Effective mass along ∇z from the ground state's density, in a hexagonal lattice with space group P3̄c1

In the infinite continuum, H = −∇² + (∇²√ρ)/√ρ has ground state √ρ, where

ρ = 1 + 0.3 C₁ − 0.15 C₂
C₁ = cos(x + 2z) + cos(y − 2z) + cos(x − y − 2z)
C₂ = [sin(2x − y) − sin(x − 2y) − sin(x + y)] sin z

The coordinates are the phases of the reciprocal basis vectors, in which ∇² = ∂x² + ∂x∂y + ∂y² + 0.5∂z². For small k along ∇z the lowest band is φ|k|². Bound φ = m/m*, which is also a mean-field condensate's superfluid fraction at this density.

Bounds are rounded outwards (lower ones down, upper ones up). Percentages come from the printed numbers.

For periodic u, the state √ρ exp(iκ(z + u)) has energy κ²J, where J = ⟨ρ|∇(z + u)|²⟩ is a mean over the cell. The best u is exact to order κ², so φ = min J/0.5. Subdividing the cell proves 0.09 ≤ ρ ≤ 1.91, so φ ≥ 0.09. By Cauchy–Schwarz, any conserved current also gives a lower bound. A uniform one gives φ ≥ 1/⟨1/ρ⟩ ≥ 0.79, and straight streamlines (Leggett) the mean of each line's harmonic mean, φ ≥ 0.81. At fixed z, ρ averages to 1, so no u(z) improves on φ ≤ 1.

Any u has a residual r = ∇·ρ∇(z + u), and correcting it would lower J by exactly ⟨r (−∇·ρ∇)⁻¹ r⟩. Replacing ρ there by its extremes puts the minimum between J − R/0.09 and J − R/1.91, where R = ⟨r (−∇²)⁻¹ r⟩. These eleven waves are needed, with −∇²f = tf:

wave | t | mean square
f₁ = sin(x + 2z) − sin(y − 2z) − sin(x − y − 2z) | 3 | 3/2
f₂ = [sin(2x − y) − sin(x − 2y) − sin(x + y)] cos z | 3.5 | 3/4
f₃ = sin 2z | 2 | 1/2
f₄ = [cos(2x − y) + cos(x − 2y) + cos(x + y)] sin 2z | 5 | 3/4
f₅ = sin(3x − 2y − z) + sin(3x − y + z) − sin(2x − 3y − z) − sin(2x + y + z) − sin(x − 3y + z) − sin(x + 2y − z) | 7.5 | 3
f₆ = sin(x − 4z) − sin(y + 4z) − sin(x − y + 4z) | 9 | 3/2
f₇ = sin(3x + 2z) − sin(3y − 2z) − sin(3x − 3y − 2z) | 11 | 3/2
f₈ = sin(3x − 2z) − sin(3y + 2z) − sin(3x − 3y + 2z) | 11 | 3/2
f₉ = sin(3x − 2y − 3z) + sin(3x − y + 3z) − sin(2x − 3y − 3z) − sin(2x + y + 3z) − sin(x − 3y + 3z) − sin(x + 2y − 3z) | 11.5 | 3
f₁₀ = sin(2x + 4z) − sin(2y − 4z) − sin(2x − 2y − 4z) | 12 | 3/2
f₁₁ = [cos(4x − 2y) + cos(2x − 4y) + cos(2x + 2y)] sin 2z | 14 | 3/4

∇z·∇C₁ = −f₁ and ∇z·∇C₂ = 0.5 f₂. So u = 0 has r = −0.3 f₁ − 0.075 f₂ and R = 0.3²×(3/2)/3 + 0.075²×(3/4)/3.5 ≈ 0.046205, giving −0.03 ≤ φ ≤ 0.96, which gains nothing from below. Next vary u in f₁ and f₂.

−∇·(C₁∇f₁) = −(9/2) f₆ + 3 f₁₀
−∇·(C₂∇f₁) = (7/8) f₅ − (11/8) f₉
−∇·(C₁∇f₂) = f₅ + (3/2) f₉
−∇·(C₂∇f₂) = (3/4) f₃ − (5/4) f₄ + (11/8) f₇ − (11/8) f₈ − (7/4) f₁₁

With coefficients c₁ and c₂, J = 0.5 + 0.9 c₁ + 0.1125 c₂ + 4.5 c₁² + 2.625 c₂². Near its minimum, u = −0.1 f₁ − 0.02 f₂ has J ≈ 0.4538 and
r = −0.005 f₂ − 0.00225 f₃ + 0.00375 f₄ − 0.007125 f₅ − 0.135 f₆ − 0.004125 f₇ + 0.004125 f₈ + 0.029625 f₉ + 0.09 f₁₀ + 0.00525 f₁₁.
Then R ≈ 0.00431 (its largest parts being 70% from f₆, 23% from f₁₀ and 5.3% from f₉), so 0.811 ≤ φ ≤ 0.904. The best u has the symmetry of ∇z·∇ρ, and all such waves up to a cutoff give:

symmetrized waves in u | J/0.5 ≤ | φ ≥ | φ ≤ | width/(1 − φ) | time
5 with t ≤ 3.5 | 0.908 | 0.811 | 0.904 | 89% | 1 ms
13 with t ≤ 7.5 | 0.908 | 0.811 | 0.904 | 89% | 5 ms
30 with t ≤ 13.5 | 0.898 | 0.881 | 0.898 | 16% | 1 ms
67 with t ≤ 23.5 | 0.8963 | 0.8917 | 0.8961 | 4.2% | 2 ms
148 with t ≤ 39.5 | 0.89574 | 0.89474 | 0.89569 | 0.91% | 7 ms
326 with t ≤ 68.5 | 0.89562 | 0.89534 | 0.89561 | 0.26% | 16 ms
532 with t ≤ 95.5 | 0.895582 | 0.895498 | 0.895578 | 0.077% | 38 ms

So 1.116597 ≤ m*/m ≤ 1.116698. Second order in ρ − 1 gives 1 − 0.046205/0.5, which is provably too high, by about 12% of 1 − φ. Along ∇x, φ lies in [0.967, 0.968], so that direction is lighter.

Changing the modulation gives:

ρ | second order | certified φ
1 + 0.15 C₁ − 0.075 C₂ | 0.977 | [0.976, 0.977]
1 − 0.15 C₂ | 0.998 | [0.997, 0.998]
1 + 0.3 C₁ | 0.910 | [0.898, 0.899]